Relaxation rate of a facilitated spin chain

In equilibrium the sites of an infinite chain independently hold 0 or 1, with probabilities 1/4 and 3/4. Site i is redrawn at rate 1 if all of {i + 1, i + 3} are 1, and is frozen otherwise. Bound the generator's gap Δ.

All bounds are rounded outwards (lower ones down, upper ones up). The percentage width comes from the printed bounds, as does the percentage after “at least”, which is rounded down.

Minus the generator is H = Σhᵢ, where hᵢ = g(1 − average over site i), and the rate g depends on the context, which is written with a dot for that site. A site with 111 on its right is always mobile, so that string can spread to free any site, and only constants are invariant.

On 2 free sites (in parentheses) between fixed ones, the nonzero blocks of H are
(00,01)101 (and 4 more with this spectrum): [[3,−3], [−1,1]]/4, eigenvalues 0, 1
(00,01,10,11)111: [[3,−3,0,0], [−1,4,0,−3], [0,0,3,−3], [0,−1,−1,2]]/4, eigenvalues 0, 1/2, 1, 3/2

On 3 free sites, the nonzero blocks of H are
(000,001)101 (and 8 more with this spectrum): [[3,−3], [−1,1]]/4, eigenvalues 0, 1
(000,001,010,011,100,101,110,111)111: [[3,−3,0,0,0,0,0,0], [−1,4,0,−3,0,0,0,0], [0,0,6,−3,0,0,−3,0], [0,−1,−1,5,0,0,0,−3], [0,0,0,0,3,−3,0,0], [0,0,0,0,−1,4,0,−3], [0,0,−1,0,0,0,4,−3], [0,0,0,−1,0,−1,−1,3]]/4, characteristic polynomial x(2x − 1)(x − 1)²(2x − 3)²(4x² − 10x + 3), eigenvalues 0, (5 − √13)/4, 1/2, 1 (×2), 3/2 (×2), …
(001,011,101,111)110: [[3,−3,0,0], [−1,4,0,−3], [0,0,3,−3], [0,−1,−1,2]]/4, eigenvalues 0, 1/2, 1, 3/2
(010,011,110,111)101: [[6,−3,−3,0], [−1,4,0,−3], [−1,0,4,−3], [0,−1,−1,2]]/4, eigenvalues 0, 1 (×2), 2

Upper bounds. A test function Σₓe^(ikx)uₓ gives Δ ≤ f/S, its Dirichlet form over its variance, per site. Below, [w] is 1 where the string w occurs and 0 elsewhere. For u = [000000] at k = 0, f sums probability × rate × |change|² over one direction of each move that contributes: 00000(1→0)101 27/262144 × 1/4 × 1; 00000(1→0)111 81/262144 × 1/4 × 1. S is the Fourier sum of the covariances at all distances, and both come from unrounded values. The best few distinct bounds from each length of string, with k the best multiple of π/2 or π/3 for each u:
u | mean | covariance at distance 0, 1, … | k | S | f | Δ ≤
[0] | 1/4 | 3/16 | 0 | 3/16 | 27/256 | 9/16
[00] | 1/16 | 15/256, 3/256 | 0 | 21/256 | 27/1024 | 9/28
[10] | 3/16 | 39/256, −9/256 | π | 57/256 | 81/1024 | 27/76
[000] | 1/64 | 63/4096, 15/4096, 3/4096 | 0 | 99/4096 | 27/4096 | 3/11
[100] | 3/64 | 183/4096, −9/4096, −9/4096 | π/2 | 201/4096 | 81/4096 | 27/67
[0000] | 1/256 | 255/65536, 63/65536, 15/65536, 3/65536 | 0 | 417/65536 | 27/16384 | 36/139
[00000] | 1/1024 | 0.000976, 0.000243, 0.0000601, 0.0000143, … | 0 | 1695/1048576 | 27/65536 | 144/565
[000000] | 1/4096 | 0.000244, 0.0000610, 0.0000152, 3.76×10⁻⁶, … | 0 | 6813/16777216 | 27/262144 | 192/757
Optimizing u on 2, 3, 7, 9 sites (2, 4, 64, 256 parameters, 0.2 s) gives Δ ≤ 0.319, 0.241, 0.126, 0.107.

Lower bounds. Let εₘ be the least nonzero level of m consecutive terms with the worst fixed boundary. Terms more than 3 apart commute, so their products are ≥ 0, and ‖h‖ ≤ 1. Squaring the block and adding its translates, as Knabe did, then gives Δ ≥ (mεₘ − 3²)/(m − 3), which no length below makes positive. More flexibly, a semidefinite program makes Σᵢⱼhᵢhⱼ/(m − |i − j|) − γΣhᵢ/m + Y⊗1 − 1⊗Y ≥ 0 on the block, where Y acts on the excited states of m − 1 terms, within each class of strings that they connect. Over all translates Y cancels and only distant products are missing, so H² ≥ γH and Δ ≥ γ.
m | largest matrix | εₘ ≥ | that boundary | unknowns in Y | γ | seconds
4 | 16 | 0.2575 | …111 | 49 | fails (≈ −0.23) | 0.03
5 | 32 | 0.1947 | …111 | 215 | fails (≈ −0.075) | 0.06
6 | 64 | 0.1617 | …111 | 896 | fails (≈ −0.047) | 0.3
7 | 128 | 0.1410 | …111 | 3652 | 0.0198 | 11
8 | 256 | 0.1260 | …111 | – | not run | 0.1
9 | 512 | 0.1149 | …111 | – | not run | 0.4

What mattered at m = 7. Each version of that inequality is limited by a worst block state (uncertified), whose products at distance 0, 1, … add up to about the best γ, in units of its energy. With Y = 0 it has 18, 19, 10, 27, 10, 6, 10% of its energy on successive terms, whereas Y forces equal shares.
version | % of its energy in the leading contexts | products by distance | γ
Y = 0 | ·111: 89, ·101: 11 | 1.000, −0.517, 0.070, −0.784, 0.047, 0.004, 0.010 | none
no products beyond distance 3 | ·111: 87, ·101: 13 | 1.000, −0.458, 0.056, −0.751 | none
full | ·111: 89, ·101: 11 | 1.0000, −0.5213, 0.0732, −0.5898, 0.0394, 0.0049, 0.0134 | 0.0198

So 0.0198 ≤ Δ ≤ 0.107, a width of 81% of the upper bound. The level ε₉ exceeds Δ by at least 7.3%.